A ground-state bootstrap for a spin-½ chain with XXZ, YXY and Z terms

Each site n ∈ ℤ has a spin ½, with Pauli matrices Xₙ, Yₙ, Zₙ, and

H = Σₙ [XₙXₙ₊₁Zₙ₊₂ + 1.5 YₙXₙ₊₁Yₙ₊₂ + 0.25 Zₙ].

Without a trial state, bound ⟨YₙXₙ₊₁Yₙ₊₂⟩ and the energy per site, e, in every translation-invariant ground state.

Bounds are rounded outwards (lower ones down, upper ones up). Widths and percentages come from the printed bounds.

A ground state is stationary and no local operator A can lower its energy, so ⟨[H, A]⟩ = 0 and ⟨A†[H, A]⟩ ≥ 0. Here

[H, Xₙ] = 2i(0.25Yₙ + Xₙ₋₂Xₙ₋₁Yₙ − 1.5Yₙ₋₂Xₙ₋₁Zₙ − 1.5ZₙXₙ₊₁Yₙ₊₂),
[H, Yₙ] = 2i(−0.25Xₙ − Xₙ₋₂Xₙ₋₁Xₙ + Xₙ₋₁ZₙZₙ₊₁ + 1.5Yₙ₋₁ZₙYₙ₊₁ + ZₙXₙ₊₁Zₙ₊₂),
[H, Zₙ] = 2i(1.5Yₙ₋₂Xₙ₋₁Xₙ − Xₙ₋₁YₙZₙ₊₁ − 1.5Yₙ₋₁YₙYₙ₊₁ + 1.5XₙXₙ₊₁Yₙ₊₂ − YₙXₙ₊₁Zₙ₊₂).

A semidefinite program over locally translation-invariant density matrices on four spins gives only ⟨YₙXₙ₊₁Yₙ₊₂⟩ ≤ 1. Each line adds one equation, or the real part of one inequality, rescaled and with its strings translated to the origin. It was picked for its gain and brevity, from up to 12 violated ones tried at that step. Its value at the previous optimum and the program's new bound follow.
- A = X₁X₂: ⟨Z₁ + 4X₁X₂Z₃ + 12Y₁X₂Y₃⟩ ≤ 0 (was 12.00), and now ⟨YₙXₙ₊₁Yₙ₊₂⟩ ≤ 0.248.
- A = Z₁ − X₂ + Z₁X₂: ⟨Z₁ − Z₁Z₂ + 4X₁Z₃ + 6Y₁Y₃ + 8X₁X₂Z₃ − 4X₁Y₂Y₃ + 24Y₁X₂Y₃ + 6Y₁Y₂Z₃ + 6Y₁X₂Y₃X₄ − 6Z₁Y₂X₃Y₄⟩ ≤ 0 (was 10.05), and now ⟨YₙXₙ₊₁Yₙ₊₂⟩ ≤ 0.244.
- A = Z₁ − 3Z₁X₂: ⟨9Z₁ − 24X₁Z₃ − 36Y₁Y₃ + 44X₁X₂Z₃ + 180Y₁X₂Y₃ − 36Y₁X₂Y₃X₄⟩ ≤ 0 (was 23.11), and now ⟨YₙXₙ₊₁Yₙ₊₂⟩ ≤ 0.240.
- A = Z₁ + 3Z₁X₂: ⟨9Z₁ + 24X₁Z₃ + 36Y₁Y₃ + 44X₁X₂Z₃ + 180Y₁X₂Y₃ + 36Y₁X₂Y₃X₄⟩ ≤ 0 (was 23.73), and now ⟨YₙXₙ₊₁Yₙ₊₂⟩ ≤ 0.178.

Starting afresh from e ≤ 1.780:
- A = 2X₁X₂ − iX₁Y₂: ⟨5Z₁ + 8X₁X₂ + 2Z₁Z₂ + 24X₁X₂Z₃ + 51Y₁X₂Y₃ + 8X₁X₂Z₃Z₄ + 12Y₁X₂Y₃Z₄⟩ ≤ −2 (was 57.87), and now e ≤ 0.529.
- A = X₁ − 2X₁Z₂: ⟨5Z₁ − 4Z₁Z₂ + 52X₁X₂Z₃ + 84Y₁X₂Y₃ − 16X₁X₂Z₃Z₄ − 24Y₁X₂Y₃Z₄⟩ ≤ 0 (was 63.55), and now e ≤ 0.130.
- A = X₁Y₂ + Y₁X₂: ⟨2Z₁ + 6X₁X₂Z₃ + 3Y₁X₂Y₃ − 2Y₁Y₂Z₃ + 2X₁X₂Z₄⟩ ≤ 0 (was 4.73), and now e ≤ 0.100.
No short condition was found that clearly improves ⟨YₙXₙ₊₁Yₙ₊₂⟩ ≥ −1.

The state may be averaged over complex conjugation and over the Pauli strings that commute with H, which settles many equations. With the remaining ones that fit the window (for single strings A within it), and the inequalities of all A on k adjacent spins, the bounds are as follows. Widths are those of e, relative to the estimate |e| ≈ 1.61449 from the trial state below.

spins | k | equations | ⟨YₙXₙ₊₁Yₙ₊₂⟩ | e | width / |e| | time
3 | 1 | 1 | −1 to 0.326 | −2.503 to 0.079 | 160% | 0.06 s
4 | 2 | 5 | −1 to 0.160 | −1.779 to −0.099 | 104% | 0.1 s
5 | 3 | 22 | −1 to −0.161 | −1.6672 to −0.718 | 59% | 2 s
6 | 3 | 92 | −0.949 to −0.181 | −1.624 to −0.727 | 56% | 18 s

A matrix-product state of bond dimension 32 has ⟨YₙXₙ₊₁Yₙ₊₂⟩ = −0.9282 and proves e ≤ −1.61449. On five spins:

conditions | ⟨YₙXₙ₊₁Yₙ₊₂⟩
equations only | −1 to 1
equations, k = 1 | −1 to 0.186
equations, k = 2 | −1 to 0.132
equations, k = 3 | −1 to −0.161
e ≤ −1.61449 only | −0.982 to −0.773
equations, k = 3, e ≤ −1.61449 | −0.977 to −0.787

The interval from commutators, of width 0.839, is 4.0 times wider than the one from the trial energy, of width 0.209. On five spins positivity alone gives e ≥ −1.6688, and commutators raise that to −1.6672, closing about 3% of its gap to −1.61449. Without a trial state, the best bounds are −0.949 ≤ ⟨YₙXₙ₊₁Yₙ₊₂⟩ ≤ −0.181 and −1.624 ≤ e ≤ −0.727. They come from the first table's row for six spins. The programs' certificates are not printed.